Choosing moments to bound the energy of a seven-site cluster with 10 bonds in the Hubbard model

The seven sites have one orbital each, and the 10 bonds are 1–2–3–4–5, 6–7, 1–3, 1–5, 1–6, 2–6 and 3–6. The Hamiltonian is H = −t Σ hᵢⱼ + U Σ nᵢ↑nᵢ↓, where hᵢⱼ = Σσ (c†ᵢσ cⱼσ + h.c.) hops along a bond. Here t = 1 and U = 4, so energies are in units of t.

E₀ is the lowest energy of this finite lattice model with four electrons. Which of 10 families of constraints raise a lower bound on it most cheaply?

Bounds are rounded outwards (lower ones down, upper ones up). Unless stated otherwise, gaps and percentages come from the printed numbers.

The one-electron levels are −3.301, −1.113, −0.302, 0, 1.149, 1.567 and 2, so four free electrons close a shell below a gap of 0.811, at a total of −8.83. With the interaction, the best determinant found, which breaks spin symmetry with |n↑ − n↓| up to 0.80, gives E₀ ≤ −6.789502, and a Lanczos vector of spin 0 over 441 determinants gives E₀ ≤ −7.326007. Their difference, 0.536505, serves as the correlation energy.

A ground state makes the matrix ⟨A†B⟩ positive semidefinite for A, B in any list of operators, and has ⟨A†(Σnᵢ − 4)⟩ = 0, so the least ⟨H⟩ under these conditions is a lower bound. The first list has 1, cᵢσ, nᵢ, nᵢ↑nᵢ↓, cᵢ↑cᵢ↓, the spins Sᵢ and their adjoints. Averaging over spin rotations and the symmetry (1↔3, 4↔5) leaves 99 unknown moments, and the bound is −8.827196, which up to rounding is no better than dropping the interaction. No state has the optimal moments found. They make site 6 empty, single and double with probabilities p₀ = 0.281, p₁ = 0.719 and p₂ = 0.000, for which Cauchy–Schwarz limits √(⟨h₁₆⟩² + ⟨h₂₆⟩² + ⟨h₃₆⟩² + ⟨h₆₇⟩²) to √(8p₁)(√p₀ + √p₂) = 1.27, yet they have √(0.821² + 1.142² + 0.821² + 0.762²) = 1.80.

At site 2 the equations of motion are
  [c₂↑, H] = −c₁↑ − c₃↑ − c₆↑ + 4n₂↓c₂↑,
  [n₂↓c₂↑, H] = 4n₂↓c₂↑ − (n₂↓c₁↑ − S⁻₂c₁↓ + c†₁↓c₂↑c₂↓) − (n₂↓c₃↑ − S⁻₂c₃↓ + c†₃↓c₂↑c₂↓) − (n₂↓c₆↑ − S⁻₂c₆↓ + c†₆↓c₂↑c₂↓).
They suggest some of these 10 candidates, each taken together with adjoints, spin-rotated images and i ↔ j:
- Hubbard operators: nᵢ↓cᵢ↑ on the 7 sites
- bond hops: c†ᵢσ cⱼσ′ on the 10 bonds
- spin-dressed electrons: Sᶻᵢcⱼ↑ + S⁻ᵢcⱼ↓ on the 10 bonds
- charge-dressed electrons: nᵢcⱼ↑ on the 10 bonds
- spin-dressed Hubbard operators: Sᶻᵢ(nⱼ↓ − ½)cⱼ↑ + S⁻ᵢ(nⱼ↑ − ½)cⱼ↓ on the 10 bonds
- distant spin dressings: Sᶻᵢcₖ↑ + S⁻ᵢcₖ↓ on the 9 pairs i, k two bonds apart
- distant hops: c†ᵢσ cₖσ′ on the 9 pairs i, k two bonds apart
- two-site density matrices: ρ ⪰ 0 on the 10 bonds
- three-site density matrices: ρ ⪰ 0 on the 15 connected triples
- stationarity conditions: ⟨[H, A†B]⟩ = 0, true of any eigenstate, for A and B of the form cᵢ↑ or nᵢ↓cᵢ↑

Each round tries every candidate left. The table gives the share of the remaining gap that it closes, and in brackets the moments that it adds. Of those that close at least 2% and a third of the round's largest share, the best per added moment is kept. A row ends when its family is kept. We stop after six rounds. Figures for sets whose bounds aren't printed use unrounded values.

candidate | round 1 | round 2 | round 3 | round 4 | round 5 | round 6
Hubbard operators | 71% (37)
bond hops | 62% (167) | 28% (155) | 22% (155) | 9% (123) | 3% (95) | 5% (70)
spin-dressed electrons | 0% (155) | 72% (176) | 67% (176)
charge-dressed electrons | 9% (148) | 53% (169) | 41% (169) | 30% (249) | 33% (306)
spin-dressed Hubbard operators | 0% (179) | 47% (176) | 38% (176) | 38% (240) | 38% (368) | 35% (475)
distant spin dressings | 0% (131) | 44% (162) | 38% (162) | 58% (252)
distant hops | 0% (147) | 0% (137) | 2% (137) | 1% (112) | 0.1% (88) | 0.5% (69)
two-site density matrices | 34% (19) | 26% (0)
three-site density matrices | 69% (594) | 61% (560) | 47% (560) | 42% (461) | 43% (437) | 46% (355)
stationarity conditions | 0% (46) | 23% (33) | 14% (33) | 3% (33) | 1% (33) | 1% (33)

round | added | moments | largest block | seconds for the kept set | E₀ ≥ | gap/correlation energy
1 | Hubbard operators | 136 | 10 | 0.05 | −7.758229 | 81%
2 | two-site density matrices | 136 | 10 | 0.1 | −7.643923 | 59%
3 | spin-dressed electrons | 312 | 22 | 0.2 | −7.430889 | 20%
4 | distant spin dressings | 564 | 32 | 0.4 | −7.370573 | 8.3%
5 | charge-dressed electrons | 870 | 44 | 1.1 | −7.356022 | 5.6%
6 | three-site density matrices | 1225 | 44 | 2.6 | −7.342219 | 3.0%

The spin-dressed electrons work together with the Hubbard operators: they raise the bound by under 0.001 in round 1, but by 0.313 in round 2. Once the Hubbard operators are in, the gain from bond hops falls from 0.925 to 0.122. Leaving one family out of the final set multiplies its gap by 13 (Hubbard operators), 1.00 (two-site density matrices), 3.8 (spin-dressed electrons), 2.9 (distant spin dressings), 1.58 (charge-dressed electrons) and 1.85 (three-site density matrices).

Here are some uncertified moments of the optima found, beside the symmetry-averaged trial state's. Some spin correlations are left out.

moment | round 1 | round 2 | round 6 | trial state
⟨n₁⟩ | 0.495 | 0.533 | 0.514 | 0.512
⟨n₂⟩ | 0.513 | 0.502 | 0.492 | 0.491
⟨n₄⟩ | 0.624 | 0.628 | 0.632 | 0.635
⟨n₆⟩ | 0.647 | 0.622 | 0.626 | 0.626
⟨n₇⟩ | 0.601 | 0.555 | 0.590 | 0.590
⟨n₁↑n₁↓⟩ | 0.026 | 0.027 | 0.033 | 0.033
⟨n₂↑n₂↓⟩ | 0.019 | 0.021 | 0.026 | 0.027
⟨n₄↑n₄↓⟩ | 0.008 | 0.016 | 0.027 | 0.028
⟨n₆↑n₆↓⟩ | 0.029 | 0.032 | 0.054 | 0.055
⟨n₇↑n₇↓⟩ | 0.004 | 0.006 | 0.007 | 0.008
⟨h₁₂⟩ | 0.878 | 0.842 | 0.835 | 0.835
⟨h₁₃⟩ | 0.965 | 0.918 | 0.962 | 0.968
⟨h₁₅⟩ | 0.484 | 0.629 | 0.557 | 0.551
⟨h₁₆⟩ | 0.736 | 0.723 | 0.740 | 0.740
⟨h₂₆⟩ | 0.904 | 0.953 | 0.983 | 0.986
⟨S₁·S₂⟩ | – | – | −0.083 | −0.083
⟨S₁·S₃⟩ | – | – | −0.121 | −0.121
⟨S₁·S₅⟩ | – | – | −0.026 | −0.024
⟨S₁·S₆⟩ | – | – | −0.065 | −0.063

The mean occupations per one-electron orbital, each rounded on its own, are:

level | round 1 | round 2 | round 6 | trial state
−3.301 | 1.956 | 1.939 | 1.935 | 1.935
−1.113 | 1.463 | 1.565 | 1.651 | 1.664
−0.302 | 0.557 | 0.322 | 0.239 | 0.234
0.000 | 0.019 | 0.162 | 0.093 | 0.081
1.149 | 0.001 | 0.004 | 0.024 | 0.024
1.567 | 0.004 | 0.006 | 0.031 | 0.032
2.000 | 0.0004 | 0.001 | 0.027 | 0.031

With the multipliers checked in interval arithmetic, the families kept give −7.342219 ≤ E₀ ≤ −7.326007. For other values of U, here is the bracket with the first list and Hubbard operators, and the share of it that one more family closes.

U | −8 | −2 | 1 | 2 | 8 | 16
E₀ ≤ | −18.831 | −10.461 | −8.280 | −7.872 | −6.749 | −6.271
E₀ ≥ | −19.343 | −10.649 | −8.348 | −8.075 | −7.423 | −7.163
bond hops | 4% | 9% | 25% | 29% | 24% | 24%
spin-dressed electrons | 22% | 41% | 72% | 73% | 70% | 69%
charge-dressed electrons | 50% | 50% | 62% | 58% | 49% | 51%
spin-dressed Hubbard operators | 11% | 18% | 45% | 46% | 50% | 56%
distant spin dressings | 6% | 29% | 49% | 47% | 38% | 28%
distant hops | 0% | 0% | 0% | 0% | <0.1% | 1%
two-site density matrices | 11% | 12% | 19% | 24% | 25% | 24%
three-site density matrices | 55% | 50% | 62% | 61% | 62% | 63%
stationarity conditions | 4% | 5% | 16% | 20% | 23% | 20%